The spatial extent of fluoramine from density matrices under an energy cap

Fluoramine, NH₂F, has the mirror plane yz, with z pointing from N to F and the NH₂ bisector tilted by ω from −z towards +y. It has N–H = 1.03 Å, N–F = 1.42 Å, ∠HNH = 104° and ω = 70°. Ĥ is the Coulomb Hamiltonian of 10 electrons (8 more are frozen) in 8 orbitals: 1a″² 5a′² 6a′² 2a″² 7a′² of Hartree–Fock (RHF) in cc-pVDZ, and the 3 virtual combinations closest to the STO-3G space. Its rounded integrals define a finite-basis problem, not the continuum one. Energies are in mEh, with totals counted from E(RHF) = −154.971 Eh. The Fock levels are 1a″ −731 (40% on N), 5a′ −692 (66% on F), 6a′ −649 (74% on F), 2a″ −576 (63% on F), 7a′ −462 (75% on N), 8a′ 375 (63% on N), 9a′ 544 (60% on H) and 3a″ 562 (58% on H). Percentages are uncertified weights of orbitals on sets of like atoms and, below, of vectors in excitations i → a of the RHF determinant (only the largest are listed).

ψ is the lowest of 606 ¹A′ states (in Cs), and A is the spatial extent, Σr² over the 10 active electrons, about the centre of nuclear charge (in a₀²). Operators are projected on these states. Enclose ⟨A⟩ in ψ by semidefinite programs over the 583 elements of the one- and two-electron density matrices, given the electron number N, the spin S and an upper bound U on the energy. Bounds are rounded outwards. Widths are taken from the printed bounds; other table entries, intermediate steps and diagnostics use unrounded values.

The one-electron matrix of A has the rounded eigenvalues 2.78, 3.28, 3.43, 3.51, 3.76, 4.79, 8.63, 9.09. Filling the unrounded ones from either end with 5 pairs gives A₋ = 33.5 ≤ A ≤ A₊ = 59.6. Shell by shell, RHF gives 2×4.527 (1a″) + 2×3.850 (5a′) + 2×4.081 (6a′) + 2×4.528 (2a″) + 2×4.819 (7a′) ≈ 43.61. Every state has ⟨O†O⟩ ≥ 0 for O ~ aa (D), a†a† (Q) and a†a (G), and ⟨O†O + OO†⟩ ≥ 0 for aaa (T1) and a†aa (T2). For O ~ a†a that keep its spin and spatial symmetry, the eigenstate ψ also obeys 13 Brillouin equations ⟨[Ĥ, O]⟩ = 0 (B) and, being the lowest, stability, ⟨[O†, [Ĥ, O]]⟩ ≥ 0 (St). So ⟨A⟩ lies between the extremes of A over all density matrices that pass these tests and have ⟨Ĥ⟩ ≤ U; no gap is needed. With U = −57.11, from full CI, verified dual solutions give these intervals, whose widths are in units of 0.154, the distance from RHF's 43.611 to the uncertified true 43.765:
conditions | largest block | seconds | energy ≥ | ⟨A⟩ | width
D and occupations ≤ 2 | 21 | 0.63 | −7176 | [33.5, 59.5] | 170
DQ | 21 | 1.0 | −173 | [41.3, 47.4] | 40
DQG | 34 | 2.7 | −63.3 | [43.0, 44.6] | 10
DQG + B | 34 | 2.3 | −63.3 | [43.65, 43.98] | 2.1
DQG + T1 + T2 | 260 | 120 | −57.187 | [43.68, 43.85] | 1.1
DQG + T1 + T2 + B | 260 | 110 | −57.187 | [43.749, 43.783] | 0.22

B removes 79% of the DQG width. It cannot raise the energy bound, since the relaxed set is closed under orbital rotations. T1 and T2 take the distance from that bound to U from 6.19 to 0.077, for which a square-root law predicts a width of 1.6×√(0.077/6.19) ≈ 0.18; it is 0.17. Keeping occupations between 0 and 2, DQG + B gives [43.61, 44.03] without D, [43.48, 44.13] without Q and [43.2, 46.0] without G.

On states of this N and S, with the squares O†O sorted by O's spin, the DQG certificates read, with rounded multipliers, A − 43.0 ⪰ 0.0580(U − Ĥ) + squares, whose mean in ψ includes 58% from singlet G, 20% from triplet G and 7.9% from singlet Q; and 44.6 − A ⪰ 0.0598(U − Ĥ) + squares, whose mean in ψ includes 61% from singlet G, 19% from triplet G and 9.6% from singlet Q. DQG's extreme one-electron density matrices (uncertified) differ most in:
element | of A | at the minimum | in ψ | at the maximum
2a″–3a″ | 1.86 | −0.038 | 0.015 | 0.076
7a′–9a′ | 1.26 | −0.020 | 0.033 | 0.089
1a″–3a″ | 2.1 | −0.048 | 0.006 | 0.057
5a′–9a′ | 1.18 | −0.031 | 0.003 | 0.037
The minimum has |⟨[Ĥ, O]⟩| = 140 for the rotation of 1a″ into 3a″, and a violated doublet T2 condition, led by a†(8a′) a(8a′) a(6a′). The maximum has |⟨[Ĥ, O]⟩| = 140 for the rotation of 1a″ into 3a″, and a violated doublet T2 condition, led by a†(9a′) a(8a′) a(3a″).

Looser caps give these intervals, beside the extremes over genuine states under the same cap:
cap U | all ¹A′ states (uncertified) | DQG | DQG + B | DQG + B + St
none | – | [33.5, 59.6] | [38.7, 57.5] | [40.0, 52.6]
0 (RHF) | [41.6, 46.0] | [41.5, 46.2] | [43.3, 44.5] | [43.3, 44.5]
−55.4 (CISD) | [43.38, 44.15] | [42.9, 44.7] | [43.63, 44.00] | [43.63, 44.00]
−57.11 (full CI) | [43.747, 43.783] | [43.0, 44.6] | [43.65, 43.98] | [43.65, 43.98]

Under the RHF and CISD caps, DQG + B gives a narrower interval than perfect knowledge of which density matrices belong to states would. With no cap, B and St leave 48% of DQG's interval, and B alone 72%. The RHF value, 43.6114, is first excluded by DQG + B, and DQG + T1 + T2 + B proves that correlation in this space raises ⟨A⟩ by 0.137 to 0.172 a₀².